Ten impenetrable particles of unequal masses

Point particles of masses 2, 2, 2, 3, 3, 2, 2, 6, 2 and 3 keep that order in a hard box of length 1. H = −Σ(1/mᵢ)∂ᵢ², and ψ vanishes at every contact, so this is a billiard in a 10-simplex. Bound its ground energy E, in units of π².

Bounds are rounded outwards (lower ones down, upper ones up). Percentages come from the printed bounds.

Equal masses m are free fermions with E = 385/m, and adding mass lowers E, so 385/6 ≤ E ≤ 385/2.

Let s₀, …, s₁₀ be the gaps. Their product φ is positive, and its local energy Hφ/φ, whose minimum is a lower bound (Barta), is 1/(s₀s₁) + 1/(s₁s₂) + 1/(s₂s₃) + 2/(3s₃s₄) + 2/(3s₄s₅) + 1/(s₅s₆) + 1/(s₆s₇) + 1/(3s₇s₈) + 1/(s₈s₉) + 2/(3s₉s₁₀). Apply AM–GM with the weights (8, 5, 6, 5, 5, 6, 7, 3, 7, 7)/59. The resulting monomial is least at s = (8, 13, 11, 11, 10, 11, 13, 10, 10, 14, 7)/118, so π²E ≥ 8×59³/(7⁷·8⁸·10³⁵·11³³·12¹²·13²⁶·14²⁸·15¹⁰·16⁸·18³·21⁷)^(1/59), or E ≥ 96.67.

Dropping the kinetic energy of every (k + 1)-th particle turns it into a wall that may stand anywhere. A block between walls costs e/length², and by Hölder the blocks together cost at least (Σ∛e)³. Unequal blocks are triangles and tetrahedra, certified by finite elements. Their e and all cube roots are rounded down.

k | frozen particles | blocks' masses and e | cost
1 | 1, 3, 5, 7, 9 | (2) 1/2; (3) 1/3; (2) 1/2; (6) 1/6; (3) 1/3 | (0.793 + 0.693 + 0.793 + 0.550 + 0.693)³ ≥ 43.68
1 | 2, 4, 6, 8, 10 | (2) 1/2; (2) 1/2; (3) 1/3; (2) 1/2; (2) 1/2 | (0.793 + 0.793 + 0.693 + 0.793 + 0.793)³ ≥ 57.73
2 | 1, 4, 7, 10 | (2, 2) 5/2; (3, 2) 2.062; (6, 2) 1.555 | (1.357 + 1.272 + 1.158)³ ≥ 54.31
2 | 2, 5, 8 | (2) 1/2; (2, 3) 2.062; (2, 2) 5/2; (2, 3) 2.062 | (0.793 + 1.272 + 1.357 + 1.272)³ ≥ 103.4
2 | 3, 6, 9 | (2, 2) 5/2; (3, 3) 5/3; (2, 6) 1.555; (3) 1/3 | (1.357 + 1.185 + 1.158 + 0.693)³ ≥ 84.77
3 | 1, 5, 9 | (2, 2, 3) 6.125; (2, 2, 6) 5.063; (3) 1/3 | (1.829 + 1.717 + 0.693)³ ≥ 76.17
3 | 2, 6, 10 | (2) 1/2; (2, 3, 3) 5.427; (2, 6, 2) 5.418 | (0.793 + 1.757 + 1.756)³ ≥ 79.84
3 | 3, 7 | (2, 2) 5/2; (3, 3, 2) 5.427; (6, 2, 3) 4.358 | (1.357 + 1.757 + 1.633)³ ≥ 106.9
3 | 4, 8 | (2, 2, 2) 7; (3, 2, 2) 6.125; (2, 3) 2.062 | (1.912 + 1.829 + 1.272)³ ≥ 125.9

Each particle moves in k of its k + 1 rows, so E ≥ 43.68 + 57.73 ≥ 101.4, E ≥ (54.31 + 103.4 + 84.77)/2 ≥ 121.2 and E ≥ (76.17 + 79.84 + 106.9 + 125.9)/3 ≥ 129.6. From above, try Πsᵃ, with a power a for each gap.

gap | adjacent Σ1/m | a | Σ(1/m)/(2a − 1) | mean s
s₀ | 1/2 | 5/4 | 1/3 | 3.5/44.5 = 0.079
s₁ | 1/2 + 1/2 = 1 | 7/4 | 2/5 | 4.5/44.5 = 0.101
s₂ | 1/2 + 1/2 = 1 | 7/4 | 2/5 | 4.5/44.5 = 0.101
s₃ | 1/2 + 1/3 = 5/6 | 3/2 | 5/12 | 4/44.5 = 0.090
s₄ | 1/3 + 1/3 = 2/3 | 3/2 | 1/3 | 4/44.5 = 0.090
s₅ | 1/3 + 1/2 = 5/6 | 3/2 | 5/12 | 4/44.5 = 0.090
s₆ | 1/2 + 1/2 = 1 | 7/4 | 2/5 | 4.5/44.5 = 0.101
s₇ | 1/2 + 1/6 = 2/3 | 3/2 | 1/3 | 4/44.5 = 0.090
s₈ | 1/6 + 1/2 = 2/3 | 3/2 | 1/3 | 4/44.5 = 0.090
s₉ | 1/2 + 1/3 = 5/6 | 3/2 | 5/12 | 4/44.5 = 0.090
s₁₀ | 1/3 | 5/4 | 2/9 | 3.5/44.5 = 0.079

With Σ(2a + 1) = 44.5 and the fourth column's sum, Dirichlet's integral gives π²E ≤ 43.5×42.5×(721/180)/4. A polynomial factor improves on it:

degree | terms | E ≤ | excess over 129.6 | time
0 | 1 | 187.6 | 45% | 10 ms
1 | 11 | 186.5 | 44% | 10 ms
2 | 66 | 173.1 | 34% | 20 ms
3 | 286 | 169.7 | 31% | 0.2 s

So 129.6 ≤ E ≤ 169.7, where the lower bound is that of k = 3. The last trial state has the mean gaps (0.079, 0.101, 0.102, 0.095, 0.089, 0.095, 0.101, 0.088, 0.087, 0.093, 0.070).